Anisotropic chiral Rabi model with a Stark term and a cross-Kerr term: lowest level of a sector

A doublet (σz = ±1, σ₊ = σ₋† = |↑⟩⟨↓|) couples to untruncated oscillators a and b. In units of a's quantum,
H = a†a + b†b − 0.5σz a†a + 0.05a†a b†b + 0.2(aσ₊ + a†σ₋) + 1.5(b†σ₊ + bσ₋).
Enclose the lowest energy E among the states that H connects to |0,0,↑⟩ (no quanta in a, none in b).

Bounds, which may include a small safety margin, are rounded outwards (lower ones down, upper ones up). Gaps, misses and percentage errors come from the printed numbers.

bσ₋ annihilates |0,0,↑⟩, and a†σ₋ and b†σ₊ alternately generate |0,0,↑⟩, |1,0,↓⟩, |1,1,↑⟩, |2,1,↓⟩, |2,2,↑⟩, …. In this chain d(n) = ⟨n|H|n⟩ and β(n) = ⟨n−1|H|n⟩², counting sites from 0.
|j,j,↑⟩: d(2j) = j + j − 0.5j + 0.05j² = 0.05j² + 1.5j, β(2j) = 2.25j.
|j+1,j,↓⟩: d(2j+1) = (j+1) + j + 0.5(j+1) + 0.05j(j+1) = 0.05j² + 2.55j + 1.5, β(2j+1) = 0.04(j+1).
Thus d = 0, 1.5, 1.55, 4.1, 3.2, 6.8, 4.95, 9.6, … and β = 0, 0.04, 2.25, 0.08, 4.5, 0.12, 6.75, 0.16, ….

For any weight q > 0, a link can lower the energy by at most qψ(n)² + (β/q)ψ(n−1)², by a completed square. So H ≥ diag R, with R(n) = d(n) − q(n) − β(n+1)/q(n+1) and q(0) = 0. The weights q(2j) = 1.5j and q(2j+1) = 0.2(j+1) give
R(2j) = 0.05j² + 1.5j − 1.5j − 0.2 = 0.05j² − 0.2,
R(2j+1) = 0.05j² + 2.55j + 1.5 − 0.2(j+1) − 1.5 = 0.05j² + 2.35j − 0.2.
So R = −0.2, −0.2, −0.15, 2.2, 0, … and E ≥ R(0) = −0.2.

Now keep sites 0 to 4 exact. For the tail, q(2j) = 1.5j and q(2j+1) = 1.25(j+1) give
R(2j) = 0.05j² + 1.5j − 1.5j − 0.032 = 0.05j² − 0.032,
R(2j+1) = 0.05j² + 2.55j + 1.5 − 1.25(j+1) − 1.5 = 0.05j² + 1.3j − 1.25.
Beyond site 4, R(n) ≥ R(6) = 0.418 ≥ x = −0.14, so there the pivots of H − x, eliminated inwards by p(n) = d(n) − x − β(n+1)/p(n+1), are at least q(n). From q(5) = 3.75, rounding down:
p(4): 3.34 − 0.12/3.75 → 3.308
p(3): 4.24 − 4.5/3.308 → 2.8796
p(2): 1.69 − 0.08/2.8796 → 1.6622
p(1): 1.64 − 2.25/1.6622 → 0.2863
p(0): 0.14 − 0.04/0.2863 → 0.0002
All are positive, so E ≥ −0.14. The state ψ = (50, −35, 32, −3, 2) has Σψ² = 4762 and Σdψ² = 1837.5 + 1587.2 + 36.9 + 12.8 = 3474.4, and the links subtract 2(1750√0.04 + 1120√2.25 + 96√0.08 + 6√4.5) ≥ 4139.76, so ⟨H⟩ ≤ (3474.4 − 4139.76)/4762 ≤ −0.1397.

The coupling lowers the level by S = d(0) − E ≈ 0.140. Each row is a separate certificate, whose pivots keep more digits than the worked ones.
last site kept | lower (pivots) | upper (chain cut there) | gap/S | time
1 | −0.21 | −0.02 | 1.4 | 3 ms
2 | −0.1408 | −0.1341 | 0.048 | 4 ms
3 | −0.1402 | −0.1379 | 0.016 | 3 ms
4 | −0.139826 | −0.139799 | 1.9e-4 | 3 ms
5 | −0.1398177 | −0.1398137 | 2.9e-5 | 4 ms
6 | −0.139817136 | −0.139817109 | 1.9e-7 | 4 ms

The bound −0.2 misses by 43% of S, of which 26% is ⟨R⟩ − R(0) and 74% the dropped squares. Uncertified, ⟨a†a⟩ ≈ 0.474, ⟨b†b⟩ ≈ 0.214 and ⟨σz⟩ ≈ 0.479.

Second-order perturbation theory about site 0 gives 0 − 0.04/1.5 ≈ −0.027, which is too high by 81% of S. Fourth order adds (0.04/1.5²)(0.04/1.5 − 2.25/1.55) ≈ −0.025, and the sum, −0.052, is too high by 63% of S.

With the couplings scaled by λ, new round weights, and the miss and S taken from each row's upper bound:
λ | bound from the least R | E | its miss/S
0.25 | −0.002000 | [−0.001772, −0.001771] | 13%
0.5 | −0.01000 | [−0.00873, −0.00872] | 15%
1.5 | −1.925 | [−0.819, −0.818] | 135%
2 | −3.10 | [−1.61, −1.60] | 94%
3 | −6.80 | [−3.41, −3.40] | 100%